Two bosons on a ring with a barrier

Two bosons (ħ = m = 1) move in the continuum on a ring of circumference 16, with −8 ≤ x ≤ 8, in the potential v(x) = 0.2χ[−0.5, 0.5], where χ is 1 on its interval and 0 elsewhere. They have the Gaussian repulsion w(r) = 4 exp(−4r²) along the chord r = (16/π)|sin(πΔx/16)|. E is the lowest level without flux. What does a flux Φ of half a quantum do?

Bounds, including those on one-particle levels, are rounded outwards (lower ones down, upper ones up). Tabulated gaps come from the printed numbers.

The lowest one-particle levels are:
Φ | orbital | free wavenumber | energy to first order in v | certified at least
0 | 1 | 0 | 0 + 0.0125 | 0.0082
0 | 2, 3 | ±(1/8)π | 0.0771 + 0.0125 ± 0.0122 | 0.0774, 0.1002
0 | 4, 5 | ±(1/4)π | 0.3084 + 0.0125 ± 0.0113 | 0.3096, 0.3327
0 | 6, 7 | ±(3/8)π | 0.6940 + 0.0125 ± 0.0098 | 0.6965, 0.7172
½ | 1, 2 | ±(1/16)π | 0.0193 + 0.0125 ± 0.0124 | 0.0193, 0.0386
Dropping w gives E ≥ 2 × 0.0082 = 0.0164.

A preliminary trial state gives E ≤ 0.06. Bazley's inequality w ≥ P[P(w + c)⁻¹P]⁻¹P − c holds for any projection P and shift c > 0. If P keeps the orbital products with energy under the cutoff 0.06 + c, all others stay at or above 0.06, and a finite matrix gives the bound. For the orbitals (1,1) alone, ⟨w⟩ ≈ 0.245 would become 1/42.15 − 0.02 ≈ 0.004 at c = 0.02. The cutoff 0.08 keeps one state and gives 0.020. The best trial state's main configurations in the first eight orbitals have these uncertified weights.
orbitals | energy | in that matrix's lowest state | in the best trial state
(1,1) | 2 × 0.0082 = 0.0164 | 1.0000 | 0.7966
(2,2) | 2 × 0.0774 = 0.1548 | left out | 0.1143
(3,3) | 2 × 0.1002 = 0.2004 | left out | 0.0498
(1,3) | 0.0082 + 0.1002 = 0.1084 | left out | 0.0311
(4,4) | 2 × 0.3096 = 0.6192 | left out | 0.0032
(5,5) | 2 × 0.3327 = 0.6654 | left out | 0.0027
(6,6) | 2 × 0.6965 = 1.3930 | left out | 0.0005
all others | – | under 0.0005 | 0.0018

Rayleigh–Ritz gives upper bounds, and gaps are relative to w's effect, 0.0403.
c | cutoff | states | lower | upper | gap | time
0.02 | 0.08 | 1 | 0.02 | 0.27 | 620% | 20 ms
0.05 | 0.11 | 3 | 0.02 | 0.24 | 546% | 20 ms
0.3 | 0.36 | 8 | 0.043 | 0.065 | 55% | 20 ms
1 | 1.06 | 25 | 0.0533 | 0.0597 | 16% | 20 ms
3 | 3.06 | 65 | 0.0562 | 0.0575 | 3.2% | 20 ms
10 | 10.06 | 218 | 0.056720 | 0.056779 | 0.15% | 50 ms
30 | 30.06 | 626 | 0.0567377 | 0.0567389 | 0.0030% | 0.34 s
At the fixed cutoff 10.06, c = 0.5 gives 0.056101, c = 5 gives 0.056669, c = 10 gives 0.056720 and c = 11 gives only the omitted states' 10.06 − 11 = −0.94. Altogether 0.0567377 ≤ E ≤ 0.0567389. Even without w, the enclosures of the orbital energies would leave a gap of 5.4×10⁻⁷.

The same method encloses the other state.
state | bound without w | main orbitals and weight | lower | upper | minus E
lowest level at Φ = ½ | 0.0386 | (1,1), 54% | 0.0845358 | 0.0845366 | [0.0277969, 0.0277989]
The flux raises the ground state by between 0.0277969 and 0.0277989.

Other repulsions give:
w | ground state at Φ = 0 | at Φ = ½ | shift
0.4 exp(−4r²) | [0.03353, 0.03354] | [0.06073, 0.06074] | [0.02719, 0.02721]
exp(−4r²) | [0.04460, 0.04461] | [0.07291, 0.07292] | [0.02830, 0.02832]
2 exp(−4r²) | [0.05179, 0.05181] | [0.07994, 0.07995] | [0.02813, 0.02816]
6 exp(−4r²) | [0.05871, 0.05872] | [0.08635, 0.08636] | [0.02763, 0.02765]